Contact forces on a line: energy bounds for ABCD with masses 1 : 3 : 2 : 2

Particles on a continuous line, at zero total momentum, have H = Σpᵢ²/2mᵢ − Σgᵢⱼ δ(xᵢ − xⱼ), with ħ = 1, masses m_A = 1, m_B = 3, m_C = 2 and m_D = 2, and couplings g_AB = 2, g_AC = 1, g_AD = 1, g_BC = 1, g_BD = 1 and g_CD = 1. Bound the bottom E of the spectrum of ABCD, and test its stability.

Bounds given as decimals are rounded outwards (lower ones down, upper ones up), and decimal values of ε down. Percentages come from the printed numbers.

Pairs. If the kinetic energy is shared out as Σaᵢⱼpᵢⱼ², with pᵢⱼ conjugate to xᵢ − xⱼ, each attractive pair contributes at least −g²/4a. With μ the reduced mass, the naive a = 1/(6μ) drops the pairs' overall motion, and Hall and Post's a = (mᵢ + mⱼ)/(2μΣm) does not. Their optimized version also mixes spectators' momenta into each pᵢⱼ (particles are numbered alphabetically). Percentages are gaps to the best upper bound, relative to its size.
The attractive pairs AB, AC, AD, BC, BD and CD get a = (2/9, 1/4, 1/4, 5/36, 5/36, 1/6) and E ≥ −9/2 − 1 − 1 − 9/5 − 9/5 − 3/2 = −58/5 (88%), or a = (1/3, 9/32, 9/32, 25/96, 25/96, 1/4) and E ≥ −3 − 8/9 − 8/9 − 24/25 − 24/25 − 1 ≥ −7.698 (25%). With p₁₂ = (p₁ − p₂)/2 − (1/5)(p₃ + p₄), p₁₃ = (p₁ − p₃)/2 − (1/40)p₂ − (3/40)p₄, p₁₄ = (p₁ − p₄)/2 − (1/40)p₂ − (3/40)p₃, p₂₃ = (p₂ − p₃)/2 + (5/28)p₁ + (3/28)p₄, p₂₄ = (p₂ − p₄)/2 + (5/28)p₁ + (3/28)p₃ and p₃₄ = (p₃ − p₄)/2, the shares can be a = (0.4743, 0.2669, 0.2669, 0.2187, 0.2187, 0.2423), rounded down, and E ≥ −7.300 (18%).

Orderings. Cut space into the orderings of the particles, and split each contact's g into shares y and y′ for the two orderings that meet there. In one ordering, give the particles numbers u that step up by y from left to right. Completing the squares |∂ᵢΨ + 2mᵢuᵢΨ|², with Σmu shifted to 0, absorbs those shares and leaves the energy ε = −2[Σmu² − (Σmu)²/Σm], so E ≥ min ε. One choice is y = g/2. Another is Barta's, 2mᵢuᵢ = −∂ᵢ ln ψ for ψ = exp(−Σκᵢⱼ|xᵢ − xⱼ|) with κ = μg, and then ε is ψ's local energy. Mirror images are counted together.
Here κ = 3/2 (AB), 2/3 (AC), 2/3 (AD), 6/5 (BC), 6/5 (BD) and 1 (CD).
ordering | ε for y = g/2 | 2mu from ψ | its ε
ABCD | −6 | −17/6, −9/10, 13/15, 43/15 | −6.392
ABDC | −6 | −17/6, −9/10, 13/15, 43/15 | −6.392
ACBD | −15/4 | −17/6, −23/15, 3/2, 43/15 | −7.032
ACDB | −71/16 | −17/6, −23/15, 7/15, 39/10 | −7.192
ADBC | −15/4 | −17/6, −23/15, 3/2, 43/15 | −7.032
ADCB | −71/16 | −17/6, −23/15, 7/15, 39/10 | −7.192
BACD | −11 | −39/10, 1/6, 13/15, 43/15 | −4.792
BADC | −11 | −39/10, 1/6, 13/15, 43/15 | −4.792
BCAD | −23/4 | −39/10, −7/15, 3/2, 43/15 | −5.769
BDAC | −23/4 | −39/10, −7/15, 3/2, 43/15 | −5.769
CABD | −39/4 | −43/15, −3/2, 3/2, 43/15 | −5.609
CBAD | −39/4 | −43/15, −3/2, 3/2, 43/15 | −5.609
Halving is limited by BACD, where u = (0, 1, 3/2, 2) and E ≥ −2[27/2 − 8²/8] = −11 (78%). Barta's choice is limited by ACDB, and gives E ≥ −7.192 (17%).

Best shares. Maximizing min ε, with y + y′ ≥ g at each contact, is a convex problem, whose solution is rounded here. The last column compares its multipliers with the orderings' probabilities in the best one-term trial state, each rounded so that they add up to 1.
ordering | y | ε | probability
ABCD | 1.159, 0.418, 0.5 | −6.185 | 0.109 / 0.108
ABDC | 1.159, 0.418, 0.5 | −6.185 | 0.109 / 0.108
ACBD | 0.934, 0.582, 0.49 | −6.190 | 0.102 / 0.096
ACDB | 0.879, 0.5, 0.51 | −6.184 | 0.078 / 0.072
ADBC | 0.934, 0.582, 0.49 | −6.190 | 0.102 / 0.096
ADCB | 0.879, 0.5, 0.51 | −6.184 | 0.078 / 0.072
BACD | 0.841, 0.195, 0.5 | −6.190 | 0.065 / 0.073
BADC | 0.841, 0.195, 0.5 | −6.190 | 0.065 / 0.073
BCAD | 0.537, 0.805, 0.121 | −6.183 | 0.062 / 0.065
BDAC | 0.537, 0.805, 0.121 | −6.183 | 0.062 / 0.065
CABD | 0.066, 1, 0.463 | −6.187 | 0.084 / 0.086
CBAD | 0.463, 1, 0.066 | −6.187 | 0.084 / 0.086
So E ≥ −6.190, and with six decimals in y, E ≥ −6.187 (0.28%, 0.08 s).

Upper bounds. The state exp(−Σ c × gap between neighbours) is continuous if each rate c depends only on the two groups that the gap separates, and an ordering then has weight Π1/c, as does its mirror image.
Barta's ψ has c = 17/6 (A|BCD), 39/10 (B|ACD), 43/15 (C|ABD), 43/15 (D|ABC), 56/15 (AB|CD), 131/30 (AC|BD) and 131/30 (AD|BC), and the weighted mean of its unrounded ε gives E ≤ −6.143. Rates (2.7, 4, 3, 3, 3.9, 4.4, 4.4) give −6.161, and a sum of six such terms gives −6.170 (4.1 s).

Result. The same method bounds the fragments, whose energies are the break-up thresholds. For the whole cluster, −6.187 ≤ E ≤ −6.170. The thresholds obey E(ABC) ≥ −3.111, E(ABD) ≥ −3.111, E(BCD) ≥ −2.267 and E(CD) + E(AB) ≥ −2.000, and the rest are no lower than the last, so ABCD is stable by at least 3.0.